A lower bound worked in full for disulfur difluoride (FSSF) with S–F at 2.8 Å, (4e, 4o)

The model geometry is C2, with these bond lengths in Å: S1–F1, S2–F2 1.65; S1–S2 1.92. Angle: F1–S1–S2 108°. Dihedral: F1–S1–S2–F2 −89°. From there S1–F1 and S2–F2 are set to 2.8 Å, the pieces moving rigidly. H is the Coulomb Hamiltonian of 4 electrons in the 4 natural orbitals of a ¹A CASSCF/cc-pVDZ solution, with 23 inner orbitals (12 a, 11 b) kept full.

Orbitals (C2 labels; main atomic weights):
1 (b), 2 (a): σ(S–F); F 2p 55%, S 3p 45%
3 (a), 4 (b): mixed; S 3p 55%, F 2p 45%

With E_pq = Σ_σ a†_pσ a_qσ, and leaving out the constant energy of the nuclei and inner orbitals, H = Σ h_pq E_pq + ½ Σ (pq|rs)(E_pq E_rs − δ_qr E_ps). The integrals below, rounded to whole millihartrees (mEh), define this finite model, whose lower bounds say nothing about the continuum. Those not related to them by permutation symmetry are zero.
h₁₁ = −1175, h₂₂ = −1174, h₃₃ = −1101, h₄₄ = −1101, h₁₄ = 119, h₂₃ = 119
(11|11) = 304, (22|22) = 304, (33|33) = 307, (44|44) = 308, (11|22) = 299, (11|33) = 298, (11|44) = 304, (22|33) = 304, (22|44) = 298, (33|44) = 300
(12|12) = 131, (13|13) = 105, (14|14) = 135, (23|23) = 135, (24|24) = 104, (34|34) = 116
(11|14) = −50, (11|23) = −56, (12|13) = −103, (12|24) = −103, (12|34) = 122, (13|24) = 104, (13|34) = −93, (14|22) = −56, (14|23) = 129, (14|33) = −41, (14|44) = −34, (22|23) = −50, (23|33) = −34, (23|44) = −41, (24|34) = −92

Enclose its lowest singlet energy E by a trial state and a certificate short enough to check.

Energy bounds are rounded outwards (lower ones down, upper ones up), and floors on eigenvalues and the certificate's constant are rounded down. Gaps come from the printed energies.

The determinant Φ with occupations |2200⟩ has E₀ = 2h₁₁ + 2h₂₂ + (11|11) + (22|22) + 4(11|22) − 2(12|12) = −3156. These orthogonal functions have its spin:
E₃₂²Φ/2, with coupling to Φ (23|23) = 135, lies −2h₂₂ + 2h₃₃ − (22|22) + (33|33) − 4(11|22) + 4(11|33) + 2(12|12) − 2(13|13) = 197 above it
E₃₁E₄₂Φ, with squared norm 4 and coupling to Φ 4(13|24) − 2(14|23) = 158
E₄₁²Φ/2, with coupling to Φ (14|14) = 135
E₃₁²E₄₂²Φ/4, with coupling to Φ 0
E₄₂²Φ/2, with coupling to Φ (24|24) = 104
On Φ and these, H − E₀ has the lower triangle [0; 135, 197; 158, −502, 1434; 135, 0, −502, 202; 0, 135, 158, 135, 335; 104, 116, 172, 131, 105, 162]. The coefficients 1, −0.97, −0.48, −0.97, 0.47, 0.37 give E ≤ −3156 − 1250.8004/4.1612 ≤ −3456.58. Full CI, which is numerically exact, gives E ≤ −3492.639, so the correlation energy E₀ − E is 336.639 mEh.

On 4 electrons, H is a sum over pairs of K = (h + h′)/3 + v, where h and h′ act on the pair's two electrons and v is their repulsion. A singlet has on average 3 singlet and 3 triplet pairs. Each costs at least K's lowest eigenvalue for its spin (the D condition). The normalized pair 11 has 2×(−1175)/3 + 304 = −479.3, and 12 has (−1175 − 1174)/3 + 299 ± 131. Here are K's blocks, as rounded lower triangles, each with a floor on its eigenvalues that was proved by exact elimination.
Singlet 11, 14, 22, 23, 33, 44: [−479.3; −14.6, −319.7; 131.0, −145.7, −478.7; −145.7, 226.0, −14.6, −319.3; 105.0, −131.5, 135.0, 8.0, −427.0; 135.0, 8.0, 104.0, −130.1, 116.0, −426.0] ≥ −739.6
Singlet 12, 13, 24, 34: [−353.0; −119.3, −355.7; −119.3, 251.0, −356.3; 233.0, −94.3, −93.3, −318.0] ≥ −607.1
Triplet 12, 13, 24, 34: [−615.0; 86.7, −565.7; −86.7, −7.0, −564.3; −25.0, −91.7, 90.7, −550.0] ≥ −738.7
Triplet 14, 23: [−589.7; 18.0, −589.3] ≥ −607.6
So E ≥ −3×739.6 − 3×738.7 = −4434.9, a gap of 280% of the correlation energy.

Holes give the Q condition. The full shell has the Fock elements F₁₁ = −1175 + 304 + 2×299 − 131 + 2×298 − 105 + 2×304 − 135 = 560, F₂₂ = −1174 + 304 + 2×299 − 131 + 2×304 − 135 + 2×298 − 104 = 562, F₃₃ = −1101 + 307 + 2×298 − 105 + 2×304 − 135 + 2×300 − 116 = 654, F₄₄ = −1101 + 308 + 2×304 − 135 + 2×298 − 104 + 2×300 − 116 = 656, F₁₄ = 37 and F₂₃ = 36, and the energy tr(h + F) = −2119. Its 4 holes have −F for h and the same repulsion, and form 3 singlet and 3 triplet pairs.
Singlet 11, 14, 22, 23, 33, 44: [−69.3; −88.2, 33.7; 131.0, −145.7, −70.7; −145.7, 226.0, −87.7, 33.7; 105.0, −131.5, 135.0, −65.1, −129.0; 135.0, −65.5, 104.0, −130.1, 116.0, −129.3] ≥ −290.3
Singlet 12, 13, 24, 34: [56.0; −171.0, −1.7; −171.3, 251.0, −4.0; 233.0, −146.3, −145.0, −20.7] ≥ −253.9
Triplet 12, 13, 24, 34: [−206.0; 35.0, −211.7; −34.7, −7.0, −212.0; −25.0, −39.7, 39.0, −252.7] ≥ −290.1
Triplet 14, 23: [−236.3; 18.0, −236.3] ≥ −254.4
So E ≥ −2119 − 3×290.3 − 3×290.1 = −3860.2, a gap of 109%.

Subtracting squares first does better. Let γ_pq = ⟨E_pq⟩ and Γ_pq,rs = Σ_στ ⟨a†_pσ a†_qτ a_sτ a_rσ⟩ = Γ_qp,sr = Γ_rs,pq in a real state, so that ⟨H⟩ = Σ h_pq γ_pq + ½ Σ (pr|qs) Γ_pq,rs. ‖B‖² is ⟨B†B⟩ summed over any spin components, and P†_pq = a†_p↑a†_q↓ + a†_q↑a†_p↓ (one term if p = q).
s₁ = ‖P†₁₂ − 0.99P†₂₄ − 0.97P†₁₃ + 0.88P†₃₄‖² = 7.3908 − 1.9409γ₁₁ − 1.9801γ₂₂ − 1.7153γ₃₃ − 1.7545γ₄₄ + 3.6872γ₁₄ + 3.6824γ₂₃ + Γ₁₂,₁₂ + Γ₁₂,₂₁ + 0.9409Γ₁₃,₁₃ + 0.9409Γ₁₃,₃₁ + 0.9801Γ₂₄,₂₄ + 0.9801Γ₂₄,₄₂ + 0.7744Γ₃₄,₃₄ + 0.7744Γ₃₄,₄₃ − 1.94Γ₁₂,₁₃ − 1.98Γ₁₂,₂₄ − 1.94Γ₁₂,₃₁ + 1.76Γ₁₂,₃₄ − 1.98Γ₁₂,₄₂ + 1.76Γ₁₂,₄₃ + 1.9206Γ₁₃,₂₄ − 1.7072Γ₁₃,₃₄ + 1.9206Γ₁₃,₄₂ − 1.7072Γ₁₃,₄₃ − 1.7424Γ₂₄,₃₄ − 1.7424Γ₂₄,₄₃
s₂ = ‖E₃₄ + 0.77E₁₂ + 0.66E₂₁‖² = 0.4356γ₁₁ + 0.5929γ₂₂ + γ₄₄ + 1.0285Γ₁₂,₂₁ + Γ₃₄,₄₃ + 1.0164Γ₁₁,₂₂ + 1.32Γ₁₃,₂₄ + 1.54Γ₁₄,₂₃
s₃ = ‖P†₂₂ + 0.78P†₁₁ − 0.57P†₁₄ + 0.49P†₃₃‖² = 2.4983 − 0.9333γ₁₁ − γ₂₂ − 0.2401γ₃₃ − 0.3249γ₄₄ + 0.8892γ₁₄ + 0.3042Γ₁₁,₁₁ + 0.3249Γ₁₄,₁₄ + 0.3249Γ₁₄,₄₁ + 0.5Γ₂₂,₂₂ + 0.12005Γ₃₃,₃₃ − 0.8892Γ₁₁,₁₄ + 0.78Γ₁₁,₂₂ + 0.3822Γ₁₁,₃₃ − 1.14Γ₁₄,₂₂ − 0.5586Γ₁₄,₃₃ + 0.49Γ₂₂,₃₃
s₄ = ‖P†₁₄ + 0.8P†₂₃ − 0.8P†₂₂ − 0.43P†₃₃‖² = 4.1049 − γ₁₁ − 1.28γ₂₂ − 0.8249γ₃₃ − γ₄₄ + 1.968γ₂₃ + Γ₁₄,₁₄ + Γ₁₄,₄₁ + 0.32Γ₂₂,₂₂ + 0.64Γ₂₃,₂₃ + 0.64Γ₂₃,₃₂ + 0.09245Γ₃₃,₃₃ − 1.6Γ₁₄,₂₂ + 1.6Γ₁₄,₂₃ + 1.6Γ₁₄,₃₂ − 0.86Γ₁₄,₃₃ − 1.28Γ₂₂,₂₃ + 0.344Γ₂₂,₃₃ − 0.688Γ₂₃,₃₃
s₅ = ‖E₁₄ + 0.97E₂₃ + 0.58E₄₁ + 0.49E₃₂‖² = 0.3364γ₁₁ + 0.2401γ₂₂ + 0.9409γ₃₃ + γ₄₄ + 1.3364Γ₁₄,₄₁ + 1.181Γ₂₃,₃₂ + 1.16Γ₁₁,₄₄ + 2.1052Γ₁₂,₄₃ + 2.5084Γ₁₃,₄₂ + 0.9506Γ₂₂,₃₃
s₆ = ‖P†₂₃ + 0.9P†₁₄ − 0.82P†₁₁ − 0.26P†₄₄‖² = 4.36 − 1.4824γ₁₁ − γ₂₂ − γ₃₃ − 0.8776γ₄₄ + 1.944γ₁₄ + 0.3362Γ₁₁,₁₁ + 0.81Γ₁₄,₁₄ + 0.81Γ₁₄,₄₁ + Γ₂₃,₂₃ + Γ₂₃,₃₂ + 0.0338Γ₄₄,₄₄ − 1.476Γ₁₁,₁₄ − 1.64Γ₁₁,₂₃ + 0.2132Γ₁₁,₄₄ + 1.8Γ₁₄,₂₃ + 1.8Γ₁₄,₃₂ − 0.468Γ₁₄,₄₄ − 0.52Γ₂₃,₄₄
s₇ = ‖P†₂₄ + 0.77P†₁₂ − 0.23P†₁₃ + 0.01P†₃₄‖² = 3.2918 − 0.6458γ₁₁ − 1.5929γ₂₂ − 0.053γ₃₃ − 1.0001γ₄₄ − 1.5354γ₁₄ + 0.3342γ₂₃ + 0.5929Γ₁₂,₁₂ + 0.5929Γ₁₂,₂₁ + 0.0529Γ₁₃,₁₃ + 0.0529Γ₁₃,₃₁ + Γ₂₄,₂₄ + Γ₂₄,₄₂ + 0.0001Γ₃₄,₃₄ + 0.0001Γ₃₄,₄₃ − 0.3542Γ₁₂,₁₃ + 1.54Γ₁₂,₂₄ − 0.3542Γ₁₂,₃₁ + 0.0154Γ₁₂,₃₄ + 1.54Γ₁₂,₄₂ + 0.0154Γ₁₂,₄₃ − 0.46Γ₁₃,₂₄ − 0.0046Γ₁₃,₃₄ − 0.46Γ₁₃,₄₂ − 0.0046Γ₁₃,₄₃ + 0.02Γ₂₄,₃₄ + 0.02Γ₂₄,₄₃
s₈ = ‖E₁₄ − 0.95E₂₃ − 0.25E₄₁ + 0.14E₃₂‖² = 0.0625γ₁₁ + 0.0196γ₂₂ + 0.9025γ₃₃ + γ₄₄ + 1.0625Γ₁₄,₄₁ + 0.9221Γ₂₃,₃₂ − 0.5Γ₁₁,₄₄ + 0.755Γ₁₂,₄₃ − 1.97Γ₁₃,₄₂ − 0.266Γ₂₂,₃₃
s₉ = ‖P†₁₄ − 0.62P†₂₃ + 0.46P†₁₁ − 0.38P†₄₄‖² = 3.1248 − 1.2116γ₁₁ − 0.3844γ₂₂ − 0.3844γ₃₃ − 1.1444γ₄₄ − 0.16γ₁₄ + 0.1058Γ₁₁,₁₁ + Γ₁₄,₁₄ + Γ₁₄,₄₁ + 0.3844Γ₂₃,₂₃ + 0.3844Γ₂₃,₃₂ + 0.0722Γ₄₄,₄₄ + 0.92Γ₁₁,₁₄ − 0.5704Γ₁₁,₂₃ − 0.1748Γ₁₁,₄₄ − 1.24Γ₁₄,₂₃ − 1.24Γ₁₄,₃₂ − 0.76Γ₁₄,₄₄ + 0.4712Γ₂₃,₄₄

In ⟨H⟩ − 109.8s₁ − 23.1s₂ − 26s₃ − 44s₄ − 15s₅ − 37.2s₆ − 4.6s₇ − s₈ − 3s₉, these coefficients change:
constant: −7.3908×109.8 − 2.4983×26 − 4.1049×44 − 4.36×37.2 − 3.2918×4.6 − 3.1248×3 ≥ −1243.79
γ₁₁: −1175 + 1.9409×109.8 − 0.4356×23.1 + 0.9333×26 + 44 − 0.3364×15 + 1.4824×37.2 + 0.6458×4.6 − 0.0625×1 + 1.2116×3 ≈ −847.04
γ₂₂: −1174 + 1.9801×109.8 − 0.5929×23.1 + 26 + 1.28×44 − 0.2401×15 + 37.2 + 1.5929×4.6 − 0.0196×1 + 0.3844×3 ≈ −845.9
γ₃₃: −1101 + 1.7153×109.8 + 0.2401×26 + 0.8249×44 − 0.9409×15 + 37.2 + 0.053×4.6 − 0.9025×1 + 0.3844×3 ≈ −846.54
γ₄₄: −1101 + 1.7545×109.8 − 23.1 + 0.3249×26 + 44 − 15 + 0.8776×37.2 + 1.0001×4.6 − 1 + 1.1444×3 ≈ −854.33
γ₁₄: 238 − 3.6872×109.8 − 0.8892×26 − 1.944×37.2 + 1.5354×4.6 + 0.16×3 ≈ −254.75
γ₂₃: 238 − 3.6824×109.8 − 1.968×44 − 0.3342×4.6 ≈ −254.46
Γ₁₁,₁₁: 152 − 0.3042×26 − 0.3362×37.2 − 0.1058×3 ≈ 131.27
Γ₁₂,₁₂: 299 − 109.8 − 0.5929×4.6 ≈ 186.47
Γ₁₂,₂₁: 131 − 109.8 − 1.0285×23.1 − 0.5929×4.6 ≈ −5.29
Γ₁₃,₁₃: 298 − 0.9409×109.8 − 0.0529×4.6 ≈ 194.45
Γ₁₃,₃₁: 105 − 0.9409×109.8 − 0.0529×4.6 ≈ 1.45
Γ₁₄,₁₄: 304 − 0.3249×26 − 44 − 0.81×37.2 − 3 ≈ 218.42
Γ₁₄,₄₁: 135 − 0.3249×26 − 44 − 1.3364×15 − 0.81×37.2 − 1.0625×1 − 3 ≈ 28.31
Γ₂₂,₂₂: 152 − 0.5×26 − 0.32×44 = 124.92
Γ₂₃,₂₃: 304 − 0.64×44 − 37.2 − 0.3844×3 ≈ 237.49
Γ₂₃,₃₂: 135 − 0.64×44 − 1.181×15 − 37.2 − 0.9221×1 − 0.3844×3 ≈ 49.85
Γ₂₄,₂₄: 298 − 0.9801×109.8 − 4.6 ≈ 185.79
Γ₂₄,₄₂: 104 − 0.9801×109.8 − 4.6 ≈ −8.21
Γ₃₃,₃₃: 153.5 − 0.12005×26 − 0.09245×44 ≈ 146.31
Γ₃₄,₃₄: 300 − 0.7744×109.8 − 0.0001×4.6 ≈ 214.97
Γ₃₄,₄₃: 116 − 0.7744×109.8 − 23.1 − 0.0001×4.6 ≈ 7.87
Γ₄₄,₄₄: 154 − 0.0338×37.2 − 0.0722×3 ≈ 152.53
Γ₁₁,₁₄: −100 + 0.8892×26 + 1.476×37.2 − 0.92×3 ≈ −24.73
Γ₁₁,₂₂: 131 − 1.0164×23.1 − 0.78×26 ≈ 87.24
Γ₁₁,₂₃: −206 + 1.64×37.2 + 0.5704×3 ≈ −143.28
Γ₁₁,₃₃: 105 − 0.3822×26 ≈ 95.06
Γ₁₁,₄₄: 135 − 1.16×15 − 0.2132×37.2 + 0.5×1 + 0.1748×3 ≈ 110.69
Γ₁₂,₁₃: −112 + 1.94×109.8 + 0.3542×4.6 ≈ 102.64
Γ₁₂,₂₄: −206 + 1.98×109.8 − 1.54×4.6 = 4.32
Γ₁₂,₃₁: −206 + 1.94×109.8 + 0.3542×4.6 ≈ 8.64
Γ₁₂,₃₄: 208 − 1.76×109.8 − 0.0154×4.6 ≈ 14.68
Γ₁₂,₄₂: −112 + 1.98×109.8 − 1.54×4.6 = 98.32
Γ₁₂,₄₃: 258 − 1.76×109.8 − 2.1052×15 − 0.0154×4.6 − 0.755×1 ≈ 32.35
Γ₁₃,₂₄: 244 − 1.9206×109.8 − 1.32×23.1 + 0.46×4.6 ≈ 4.74
Γ₁₃,₃₄: −186 + 1.7072×109.8 + 0.0046×4.6 ≈ 1.47
Γ₁₃,₄₂: 258 − 1.9206×109.8 − 2.5084×15 + 0.46×4.6 + 1.97×1 ≈ 13.58
Γ₁₃,₄₃: −82 + 1.7072×109.8 + 0.0046×4.6 ≈ 105.47
Γ₁₄,₂₂: −206 + 1.14×26 + 1.6×44 = −105.96
Γ₁₄,₂₃: 244 − 1.54×23.1 − 1.6×44 − 1.8×37.2 + 1.24×3 ≈ 74.79
Γ₁₄,₃₂: 208 − 1.6×44 − 1.8×37.2 + 1.24×3 = 74.36
Γ₁₄,₃₃: −186 + 0.5586×26 + 0.86×44 ≈ −133.64
Γ₁₄,₄₄: −68 + 0.468×37.2 + 0.76×3 ≈ −48.31
Γ₂₂,₂₃: −100 + 1.28×44 = −43.68
Γ₂₂,₃₃: 135 − 0.49×26 − 0.344×44 − 0.9506×15 + 0.266×1 ≈ 93.13
Γ₂₃,₃₃: −68 + 0.688×44 ≈ −37.73
Γ₂₃,₄₄: −184 + 0.52×37.2 − 0.4712×3 ≈ −166.07
Γ₂₄,₃₄: −82 + 1.7424×109.8 − 0.02×4.6 ≈ 109.22
Γ₂₄,₄₃: −184 + 1.7424×109.8 − 0.02×4.6 ≈ 7.22
Sharing each, unrounded, among its equal moments gives new integrals, and a new K.
Singlet 11, 14, 22, 23, 33, 44: [−302.16; −77.53, −320.39; 87.24, −74.93, −314.09; −101.31, 74.57, −90.86, −276.81; 95.06, −94.50, 93.13, −86.65, −271.74; 110.69, −94.21, 104.00, −117.43, 116.00, −264.50] ≥ −396.45
Singlet 12, 13, 24, 34: [−383.13; 13.23, −368.64; 8.86, 9.16, −389.17; 23.51, 11.01, 15.81, −344.12] ≥ −396.42
Triplet 12, 13, 24, 34: [−372.56; 4.59, −371.53; −4.54, −4.42, −372.74; −8.83, −9.54, 8.59, −359.86] ≥ −377.22
Triplet 14, 23: [−377.02; 0.21, −376.51] ≥ −377.10
So E ≥ −1243.79 − 3×396.45 − 3×377.22 = −3564.80, a gap of 21%, and with the short trial state −3564.80 ≤ E ≤ −3456.58.

What each square buys, with the weights optimized afresh each time:
square | E ≥ with those up to it | E ≥ with all but it
s₁ | −3713 | −4042
s₂ | −3664.8 | −3623.4
s₃ | −3640.9 | −3603.2
s₄ | −3635.0 | −3622.2
s₅ | −3617.5 | −3625.0
s₆ | −3569.1 | −3617.2
s₇ | −3566.2 | −3568.5
s₈ | −3565.3 | −3565.5
s₉ | −3564.0 | −3565.3

A semidefinite program over all squares of aa, a†a† and a†a (DQG) certifies −3495.23 (a gap of 0.77%, in 0.03 s). Adding T1 and T2′, the sums of two squares of cubic operators whose three-electron terms cancel, gives −3492.652 (a gap of 0.0039%, in 0.07 s).